Two-sided bounds on the detachment energies of HOS⁻

HOS⁻ lies in the yz plane, with z pointing from O to S and H on the +y side. It has O–H = 0.96 Å, O–S = 1.82 Å and ∠HOS = 100°. Ĥ is the Coulomb Hamiltonian of 14 electrons (12 more are frozen) in 9 orbitals: 6a′² 7a′² 8a′² 2a″² 9a′² 10a′² 3a″² of Hartree–Fock (RHF) in aug-cc-pVDZ, and the 2 virtual combinations closest to the STO-3G space. Its rounded integrals define a finite-basis problem, not the continuum one. Energies are in eV, with totals counted from E(RHF) = −472.968 Eh. The Fock levels are 6a′ −30.09 (77% on O), 7a′ −16.86 (81% on S), 8a′ −11.61 (71% on O), 2a″ −8.33 (90% on O), 9a′ −7.75 (63% on O), 10a′ −2.83 (96% on S), 3a″ −2.47 (89% on S), 11a′ 13.39 (69% on S) and 12a′ 21.57 (60% on H). Percentages are uncertified weights of orbitals on atoms and, below, of vectors in excitations i → a of the RHF determinant (only the largest are listed).

ψ is the lowest of 302 ¹A′ states (in Cs). Bound the vertical detachment energies I₁ ≤ I₂ ≤ …, counted within each symmetry, to ²A″ and ²A′ states of HOS in the same orbitals, with trial spaces of up to n + 1 holes and n particles (1h, 2h1p, …) and sharp floors under higher levels. Bounds are rounded outwards. Widths are taken from the printed bounds; other table entries, intermediate steps and diagnostics use unrounded values.

As exceptions, the intervals for I + ε and comparisons between bounds come from the printed numbers. In the tables, the Ritz value θ₁ is an upper bound, and so is rounded up.

A converged Temple bound fixes ψ's energy at −1.4250. Counted from there, Ritz values θ_j are upper bounds on I_j. Let W be the Gram matrix of their residuals, with W₁₁ = σ₁². Let β_m be level m + 1, rounded down after an untimed diagonalization and proved by a Cholesky factorization, so that I_(m+1) ≥ β_m. If θ_m < β_m, the eigenvalues of the m×m matrix θ_j δ_jk − W_jk/√((β_m − θ_j)(β_m − θ_k)) are lower bounds on I₁ to I_m (Lehmann; Temple for m = 1).

²A″ has 910 states, beginning with 92% 3a″ hole, 85% 2a″ hole, 73% 10a′ 3a″ → 11a′ and 83% 10a′ 3a″ → 11a′, and β₁ = 6.13, β₂ = 7.25 and β₃ = 7.46. The bare 3a″ hole has θ = 2.468 + 1.425, and 19% of its variance is from 2h1p terms; its largest part is 15% 8a′² 3a″ → 12a′². At 3h2p, θ₁ = 1.832, θ₂ = 6.277, W₁₁ = 3.653, W₂₂ = 9.716 and |W₁₂| = 2.061. Temple gives I₁ ≥ 1.832 − 3.653/(6.13 − 1.832) ≈ 0.98. For m = 2 the diagonal is 1.832 − 3.653/5.418 = 1.16 and 6.277 − 9.716/0.973 = −3.71, and the coupling 2.061/√(5.418×0.973) = 0.898, so I₁ ≥ −3.87 and I₂ ≥ 1.31.
space | size | ms | θ₁ | σ₁ | I₁ ≥ (m = 1) | I₁ ≥ (m = 2) | I₁ ≥ (m = 3) | I₂ without β₁
1h | 2 | 3 | 3.90 | 8.94 | −31.81 | – | – | ≤ 9.76
2h1p | 42 | 4 | 3.15 | 7.75 | −16.94 | −129 | – | [−9.89, 6.96]
3h2p | 270 | 8 | 1.84 | 1.91 | 0.98 | −3.87 | – | [1.31, 6.28]
4h3p | 670 | 45 | 1.81 | 1.34 | 1.39 | 1.45 | −5.66 | [5.46, 6.15]
At 4h3p, m = 3 is 18 times looser than Temple.

²A′ has 980 states, beginning with 93% 10a′ hole, 56% 3a″² → 11a′, 69% 9a′ hole and 80% 10a′² → 11a′, and β₁ = 6.75, β₂ = 6.88 and β₃ = 8.62. The bare 10a′ hole has θ = 2.828 + 1.425, and 14% of its variance is from 2h1p terms; its largest part is 16% 8a′² 10a′ → 12a′². At 3h2p, Temple gives I₁ ≥ 2.280 − 1.716²/(6.75 − 2.280) ≈ 1.62.
space | size | ms | θ₁ | σ₁ | I₁ ≥ (m = 1) | I₁ ≥ (m = 2) | I₁ ≥ (m = 3) | I₃ without β₂
1h | 5 | 3 | 4.26 | 8.60 | −25.39 | – | – | ≤ 13.04
2h1p | 63 | 3 | 3.69 | 8.03 | −17.38 | – | −144 | [−8.94, 8.25]
3h2p | 318 | 9 | 2.29 | 1.72 | 1.62 | – | −15.21 | [3.94, 7.36]
4h3p | 730 | 52 | 2.27 | 1.41 | 1.82 | −10.02 | 1.95 | [6.55, 6.90]
At 4h3p, m = 3 is 1.4 times as tight as Temple. At 4h3p, m = 2 is 27 times looser than Temple.

The best bounds, including those from β, compare with Koopmans' theorem (ε is the Fock level, as rounded) as follows, for the distinct tabulated levels enclosed to within 2 eV:
state | largest part | I | width/I | Koopmans' −ε | I + ε
1 ²A″ | 92% 3a″ hole | [1.45, 1.81] | 22% | 2.47 | [−1.02, −0.66]
1 ²A′ | 93% 10a′ hole | [1.95, 2.27] | 15% | 2.83 | [−0.88, −0.56]
2 ²A″ | 85% 2a″ hole | [6.13, 6.15] | 0.33% | 8.33 | [−2.20, −2.18]
3 ²A′ | 69% 9a′ hole | [6.88, 6.90] | 0.29% | 7.75 | [−0.87, −0.85]

So 2 ²A″ lies at least 0.73 eV below 3 ²A′, against Koopmans' order.